Stability against breakup of charges (−1, −1, +5, −1, −2) of masses (5, 5, 1.5, 1, 1) in a plane

Five point charges move in a continuous plane, with H = Σ pᵢ²/2mᵢ + Σᵢ<ⱼ qᵢqⱼ/rᵢⱼ and ħ = 1. Particles 1 to 5 have charges −1, −1, +5, −1, −2 and masses 5, 5, 1.5, 1, 1. E is the bottom of the spectrum, at zero total momentum, with identical particles symmetric in space. Labels such as 13 name groups of particles. Is there a bound state, and by how much?

All bounds are rounded outwards (lower ones down, upper ones up). Percentages come from the printed numbers and, except the first trial function's, are rounded down.

By the HVZ theorem the continuum starts at the lowest breakup into two fragments. A trial energy proves binding only against lower bounds on those. A fragment with no attraction counts as 0, and a pair with attraction −g/r and ν = 1/mᵢ + 1/mⱼ has −2g²/ν. Triples are bounded below by a verified local energy (Barta) or by their pairs, and quadruples by a splitting into triples. Upper bounds come from Gaussians or from their own breakups. Rounded outwards:
13, 23: g = 5, ν = 13/15, energy [−57.693, −57.692]
34: g = 5, ν = 5/3, energy −30
35: g = 10, ν = 5/3, energy −120
123: [−115.076, −114.737], at least 98% below its pair 13
134, 234: [−82.815, −82.482], at least 42% below its pair 13
135, 235: [−157.586, −157.068], at least 30% below its pair 35
345: [−135.052, −134.686], at least 12% below its pair 35
1234: [−134.118, −131.273]
1235: [−194.430, −188.118]
1345, 2345: [−168.722, −165.927]

The breakups, up to symmetry, are:
fragments | their charges | energy
1235 + 4 | +1, −1 | [−194.430, −188.118]
1345 + 2 | +1, −1 | [−168.722, −165.927]
135 + 24 | +2, −2 | [−157.586, −157.068]
345 + 12 | +2, −2 | [−135.052, −134.686]
1234 + 5 | +2, −2 | [−134.118, −131.273]
124 + 35 | −3, +3 | −120
123 + 45 | +3, −3 | [−115.076, −114.737]
134 + 25 | +3, −3 | [−82.815, −82.482]
145 + 23 | −4, +4 | [−57.693, −57.692]
125 + 34 | −4, +4 | −30
1245 + 3 | −5, +5 | 0
The lowest is 1235 + 4. If the lowest breakup has oppositely charged fragments, their 1/r tail binds them. Here every breakup is of that type. So the system is bound whatever a trial function gives.

A first trial function is exp(−Σ aᵢⱼrᵢⱼ²), with a₁₃ = a₂₃ = 28, a₃₄ = 0.71, a₃₅ = 47 and the rest zero. Its kinetic energy is Σaν ≈ (2 × 28 × 13/15 + 0.71 × 5/3 + 47 × 5/3) ≈ 128.1. Each ⟨1/r⟩ is √(2π/Ω), where Ω is the pair's resistance in a network of conductances aᵢⱼ: Ω₁₂ = 0.07143, Ω₁₃ = Ω₂₃ = 0.03571, Ω₁₄ = Ω₂₄ = 1.444, Ω₁₅ = Ω₂₅ = 0.05699, Ω₃₄ = 1.408, Ω₃₅ = 0.02128, Ω₄₅ = 1.430. The potential energy is 9.379 − 10 × 13.26 + 2 × 2.086 + 4 × 10.50 − 5 × 2.112 − 10 × 17.18 + 2 × 2.096 ≈ −255.2. The total, about −127.1, is 35% short of −194.430.

Sums of such Gaussians, symmetrized and with every aᵢⱼ locally optimized as a random search adds terms, under a growing cap on their widths, give in ball arithmetic the upper bounds U. Margins are relative, and rounded down.
Gaussians | U | margin below −194.430 | below −188.118 (no proof) | seconds
1 | −148.5 | −23.7% | −21.1% | 0.02
4 | −182.9 | −5.94% | −2.78% | 0.09
12 | −188.9 | −2.85% | 0.415% | 0.4
35 | −190.841 | −1.85% | 1.44% | 1.2
100 | −191.251 | −1.64% | 1.66% | 4.4
300 | −191.317 | −1.61% | 1.70% | 24

The system is bound, as argued above. But U doesn't get below −194.430, so no least binding energy is proved. A separate splitting of H into triples gives E ≥ −201.67, so the binding energy is at most 13.6.

In the last trial state (⟨1/r⟩ is rounded so as to raise the energy, and ⟨r⟩ is uncertified):
pairs | qᵢqⱼ | ⟨1/r⟩ | ⟨r⟩ | ⟨r⟩ of the pair alone
12 | +1 | 15.673 | 0.106 | –
13, 23 | −5 | 22.603 | 0.0880 | 0.0867
14, 24 | +1 | 5.2008 | 0.376 | –
15, 25 | +2 | 13.369 | 0.125 | –
34 | −5 | 5.9164 | 0.371 | 0.167
35 | −10 | 21.642 | 0.0949 | 0.0833
45 | +2 | 4.9311 | 0.385 | –